First hole band in a continuum model of WSe₂/WS₂ at 0°

Take a moiré period of 8.3 nm and a mass of 0.43 mₑ, rounded so that a wave p = (h, j), in reciprocal vectors 60° apart, costs 68|p|² = 68(h² + hj + j²) meV. Summing over g = (1, 0), (−1, 1), (0, −1), and with illustrative couplings, one valley's holes see −30 Σ cos(g·r + 55°). K is (1/3, 1/3). With bands E₁(k) ≤ E₂(k) ≤ …, bound the first one's width W and the gap Δ = min E₂ − max E₁.

Bounds not marked as approximate are rounded outwards (lower ones down, upper ones up), scaled squared distances up and margins down. Percentages and bounds on W and Δ come from the printed numbers.

The potential is at least −51.7, so H ≥ 68|p|² − 51.7. Using that on the waves beyond a cutoff, in the Schur complement, gives a lower matrix to set against Ritz's. At Γ and ±K, combine each wave with its turns by 120°, which takes (1, 0) to (−1, 1), and by 240°, weighted by 1, ωᵐ and ω²ᵐ, with ω = exp(2πi/3). H conserves this rotation index m, and the waves with |p|² ≤ 1/3 give these small matrices:

k | m | diagonal entry | lowest level ≤ | with more waves
Γ | 0 | 0 | 0 | [−13.0, −12.9]
Γ | 1 | – | – | [50.6, 50.7]
Γ | 2 | – | – | [50.6, 50.7]
K | 0 | 68/3 − 30 cos 55° ≈ 5.46 | 5.5 | [−0.3, −0.2]
K | 1 | 68/3 − 30 cos 175° ≈ 52.55 | 52.6 | [35.1, 35.2]
K | 2 | 68/3 − 30 cos 295° ≈ 9.99 | 10.0 | [5.7, 5.8]

Time reversal gives −K the levels of K, with m = 1 and 2 exchanged. In the whole zone |k| ≤ 1/√3, and one lower matrix serves for all levels below 39 if the omitted waves lie higher:

waves | omitted waves at least | upper − lower for E₁ and E₂ at the corners
13 | 68(√4 − 1/√3)² − 51.7 ≈ 86 | up to about 4.8
19 | 68(√7 − 1/√3)² − 51.7 ≈ 239 | up to about 0.067
37 | 68(√12 − 1/√3)² − 51.7 ≈ 515 | up to about 0.00017

The symmetry k → −k, the rotations and a mirror with complex conjugation leave 1/12 of the zone, a triangle with corners Γ = (0, 0), M = (1/2, 0) and K = (1/3, 1/3). Cut it into cells, and let μ ≤ E₁ be the lower matrix's least eigenvalue. For any point c, μ − 68|k − c|² is concave in k, so its least value at the corners bounds the whole cell. With rounded entries, four triangles give E₁ ≥ −13.1:

corners | μ there | c | 68 × squared distance to c | least difference
Γ, (1/4, 0), (1/12, 1/12) | −13.0, −9.7, −11.9 | (0.03, 0) | 0.1, 3.3, 1.0 | −13.1
(1/12, 1/12), (1/4, 0), (1/6, 1/6) | −11.9, −9.7, −8.6 | (1/12, 1/12) | 0, 1.5, 1.5 | −11.9
(1/6, 1/6), M, K | −8.6, −3.5, −0.3 | (0.18, 0.16) | 0.1, 5.3, 5.5 | −8.8
(1/4, 0), M, (1/6, 1/6) | −9.7, −3.5, −8.6 | (0.24, 0.02) | 0.1, 4.3, 1.1 | −9.8

From above, freeze each cell's lowest state at its centre. Its energy is convex in k, so the corners prove E₁ ≤ 2.2:

corners | frozen state's energy there
Γ, M, (1/6, 1/6) | −11.7, 1.2, −8.3
(1/6, 1/6), (1/3, 1/12), (1/4, 1/4) | −8.2, −5.4, −3.4
(1/4, 1/4), (1/3, 1/12), K | −3.4, −4.9, 2.2
(1/3, 1/12), M, K | −4.4, −2.6, 1.9

E₂ is bounded from below like E₁, after adding to the lower matrix a large multiple of the projector on the centre's lowest state, which has rank one. Conversely, E₁ ≤ −12.96357 at Γ, E₁ ≥ −0.29224 at K and E₂ ≤ 5.77710 at K, so Δ ≤ 6.06934 and W ≥ 12.67133. The slack is the distance to that, as a share of it. Now bisect the worst cell repeatedly, each half keeping its parent's bound if that is better. Here the corner values and distances aren't rounded.

triangles, at most | min E₁ ≥ | max E₁ ≤ | min E₂ ≥ | W ≤ | slack | time
4 | −13.1 | 2.2 | 4.1 | 15.3 | 21% | 82 ms
16 | −12.97 | −0.15 | 5.67 | 12.82 | 1.2% | 0.4 s
64 | −12.96359 | −0.29210 | 5.77706 | 12.67149 | 0.0013% | 1.0 s

So 12.67133 ≤ W ≤ 12.67149 and 6.06916 ≤ Δ ≤ 6.06934 meV. The band is isolated, with Δ/W ≥ 0.47, and has m = 0, 0 and 0 at Γ, K and −K.

As the amplitude varies from its 30 meV, these are the lowest state's m and the least margin by which it lies below the next:

amplitude | Γ | K | −K
2 | 0, by 66 | 0, by 0.31 | 0, by 0.31
6 | 0, by 62 | 0, by 0.98 | 0, by 0.98
20 | 0, by 54 | 0, by 3.7 | 0, by 3.7
60 | 0, by 44 | 0, by 14 | 0, by 14